An exciton in a spherical nanocrystal with an ionized donor

An electron (1) and a hole (2) have the mass ratio m₂/m₁ = 4. In excitonic units, without image forces, H = −0.4∇₁² − 0.1∇₂² − 1/r₁ + 1/r₂ − 1/r₁₂, in the continuum ball r < 1, with ψ = 0 at its wall. Enclose E, the lowest L = 0 level.

Bounds are rounded outwards (lower ones, floors and orbital energies down, and upper ones and Ritz values up). Gaps and differences come from the printed numbers.

With T₁ and T₂ the kinetic terms, 0.4T₁ + 0.02T₂ − 1/r₁₂ is hydrogen-like with 1/μ = 0.324, so it's at least −μ/2 ≥ −1.55. The rest, with 0.6T₁ and 0.98T₂, has independent particles. Their orbitals, bounded by local energies and named as in hydrogen, put floors under the first levels. The last column is an estimate from above, from the largest basis below.
level | orbitals | their energies | floor | Ritz value
1 | 1s 1s | −0.37, 3.05 | 1.13 | 2.62
2 | 1s 2s | −0.37, 6.70 | 4.78 | 6.18
3 | 2p 2p | 2.94, 3.74 | 5.13 | 8.03
4 | 2s 1s | 6.25, 3.05 | 7.75 | 11.54
5 | 2p 3p | 2.94, 8.12 | 9.51 | 12.50
Given a floor ρ under level 2, Temple's inequality is E ≥ ⟨H⟩ − variance/(ρ − ⟨H⟩) for ⟨H⟩ < ρ. Lehmann's method optimizes it, and can use any later floor that exceeds the previous level's Ritz value, as at level 2.

Let x₁, x₂ and x₁₂ be the distances in units of the radius. Trial functions are (1 − x₁)(1 − x₂) times a polynomial Q in them.
Q = 1 has, in the unit ball, ⟨−½∇₁²⟩ = 5, ⟨−½∇₂²⟩ = 5, ⟨1/x₁⟩ = 5/2, ⟨1/x₂⟩ = 5/2 and ⟨1/x₁₂⟩ = 25/14. In H these count 0.8, 0.2, −1, 1 and −1 times. So ⟨H⟩ ≈ 4.000 + 1.000 − 2.500 + 2.500 − 1.786, and E ≤ 3.22. With variance 9.647, Temple subtracts 9.647/1.566: E ≥ −2.95, which is weaker than level 1's floor.
Q = 1 + 2x₂ − x₁₂ has ⟨−½∇₁²⟩ = 8789/1676, ⟨−½∇₂²⟩ = 9559/1676, ⟨1/x₁⟩ = 1124/419, ⟨1/x₂⟩ = 851/419 and ⟨1/x₁₂⟩ = 4957/2514. So ⟨H⟩ ≈ 4.195 + 1.141 − 2.683 + 2.031 − 1.972, and E ≤ 2.72. With variance 1.799, Temple subtracts 1.799/2.068: E ≥ 1.84.
Q = 3 + x₁ + 21x₂ − 6x₁₂ − 5x₁x₂ − 9x₂² − x₁x₁₂ − 3x₂x₁₂ + 3x₁₂² has ⟨−½∇₁²⟩ ≈ 5.36236, ⟨−½∇₂²⟩ = 979797/177712, ⟨1/x₁⟩ = 905996/322103, ⟨1/x₂⟩ ≈ 2.05726 and ⟨1/x₁₂⟩ ≈ 2.00999. So ⟨H⟩ ≈ 4.290 + 1.103 − 2.813 + 2.057 − 2.010, and E ≤ 2.63. With variance 0.3021, Temple subtracts 0.3021/2.153: E ≥ 2.48.

All Q up to a given degree, with gaps relative to ⟨1/r₁₂⟩ ≈ 1.99:
degree | functions | level whose floor is used | Lehmann lower | Ritz upper | relative gap | seconds, given the integrals
0 | 1 | 2 | −3.0 | 3.22 | 3.1 | 0.006
1 | 4 | 2 | 1.91 | 2.695 | 0.39 | 0.006
2 | 10 | 2 | 2.529 | 2.6263 | 0.049 | 0.008
3 | 20 | 2 | 2.605 | 2.61931 | 0.0072 | 0.007
4 | 35 | 2 | 2.6163 | 2.618569 | 0.0011 | 0.008
5 | 56 | 2 | 2.61815 | 2.618505 | 1.8e-4 | 0.009
7 | 120 | 2 | 2.618469 | 2.6184973 | 1.4e-5 | 0.02
9 | 220 | 2 | 2.6184921 | 2.6184971 | 2.5e-6 | 0.04
The first of these printed bounds to beat the floor 1.13 is at degree 1.

At degree 5, keeping only some powers of x₁₂, with the best Ritz value standing for E:
powers | functions | Lehmann | Ritz | E − Lehmann | Ritz − E
0 only | 21 | 2.13 | 2.74 | 0.49 | 0.12
0, 2, 4 | 34 | 2.20 | 2.638 | 0.42 | 0.020
0, 1 | 36 | 2.49 | 2.6272 | 0.13 | 0.0087

The best function's kinetic energies are 4.282 and 1.116, and the central charge contributes −2.812 and 2.028 (uncertified). As the radius varies:
radius | lower | upper
0.6 | 10.1677 | 10.1678
0.8 | 4.9329 | 4.9330
1 | 2.6184 | 2.6185
1.2 | 1.4205 | 1.4207